Barta's bound for the XXZ model on a 15-site fragment of the kagome lattice

For 15 spins 1/2, H = Σ (−SᵢˣSⱼˣ − SᵢʸSⱼʸ + SᵢᶻSⱼᶻ) over 20 bonds: 1–3, 1–4, 2–3, 2–6, 3–4, 3–6, 5–7, 6–8, 6–9, 7–8, 7–10, 8–9, 8–10, 9–11, 10–13, 10–14, 12–13, 12–15, 13–14, 13–15. Bound the lowest energy E with total Sᶻ = 1/2, and the step from E to the lowest energy with Sᶻ = 3/2.

Bounds are rounded outwards (lower ones down, upper ones up) unless marked “about”. Errors and the step's range come from the printed bounds.

Every exchange element is −1/2, though the graph has odd loops, so E ≥ min Hψ/ψ for any ψ > 0 on the 6435 configurations with 7 spins down. If a counts antiparallel bonds, ψ = 1 has Hψ/ψ = 5 − a. As a is at most 14 and averages 20×2×7×8/(15×14) = 32/3, −9 ≤ E ≤ −5.666.

Take ψ = tᵃ with t = 1.28. Exchanging an antiparallel bond's spins adds −½t^(the change in a) to the diagonal energy. The worst configuration at each a:
a | configurations | down spins of the worst | Hψ/ψ
14 | 503 | {1,2,5,8,9,12,14} | −2 − ½(10 + 2t⁻¹ + 2t⁻²) ≥ −8.392
13 | 818 | {1,2,8,9,10,12,13} | −1.5 − ½(2t + 9 + t⁻¹ + t⁻²) ≥ −7.976
12 | 1059 | {1,2,7,8,10,11,12} | −1 − ½(4t² + t + 7) ≥ −8.417
11 | 1246 | {1,3,6,7,8,10,12} | −0.5 − ½(t³ + 3t² + t + 6) ≥ −7.647
10 | 1040 | {1,4,7,8,9,10,12} | −½(t⁴ + 5t² + t + 3) ≥ −7.579
9 | 796 | {1,2,3,10,11,13,14} | 0.5 − ½(t⁴ + t³ + 5t² + 2) ≥ −6.987
8 | 497 | {1,4,7,8,9,10,14} | 1 − ½(2t⁴ + 4t² + t + 1) ≥ −6.102
7 | 256 | {1,4,7…11} | 1.5 − ½(2t⁴ + t³ + 4t²) ≥ −5.510
6 | 147 | {1,4,5,7,8,10,14} | 2 − ½(2t⁴ + t³ + 3t²) ≥ −4.191
5 | 50 | {2,5…10} | 2.5 − ½(2t⁴ + 3t²) ≥ −2.642
4 | 19 | {2,5…9,11} | 3 − ½(2t⁴ + t³ + t²) ≥ −1.553
3 | 2 | {1,2,3,4,6,8,9} | 3.5 − ½(t⁴ + t³ + t²) ≥ 0.290
2 | 2 | {1,2,3,4,6,9,11} | 4 − ½(t⁴ + t³) ≥ 1.609
So E ≥ −8.417. Raising t worsens the row a = 12, and lowering it a = 14. Numerically, those values of a hold 16% and 56% of the true state's weight.

For comparison, H is half the sum of the stars of 1, 2, 3 and 4 bonds around every site, with the minima −(1 + 2)/4, −(2 + 2)/4, −(3 + 2)/4 and −(4 + 2)/4, so E ≥ ½(−2×0.75 − 6×1 − 2×1.25 − 5×1.5) = −8.75.

The eigenvector certifies −7.45954 ≤ E ≤ −7.45953. Barta's and Rayleigh's bounds, each optimized, with parameters counted after symmetry and errors relative to that upper end:
  tᵃ (1 parameter): −8.398 (13%) and −7.175 (3.8%)
  a factor per bond and site (15 parameters, 0.1 s): −7.837 (5.1%) and −7.351 (1.5%)
  + pairs at distance 2 (26 parameters, 0.3 s): −7.651 (2.6%) and −7.447 (0.17%)
  + all pairs (42 parameters, 0.5 s): −7.583 (1.7%) and −7.4568 (0.037%)
Rayleigh's best t is about 1.568, and at its unrounded value Barta's bound is about −11.6.

With 6 spins down, such functions give [−7.294, −7.14]. So by them alone the step lies between −7.294 + 7.4568 = 0.1628 and −7.14 + 7.583 = 0.443. That sector's eigenvector certifies [−7.14266, −7.14265], and the two eigenvectors narrow the difference to [0.31687, 0.31689].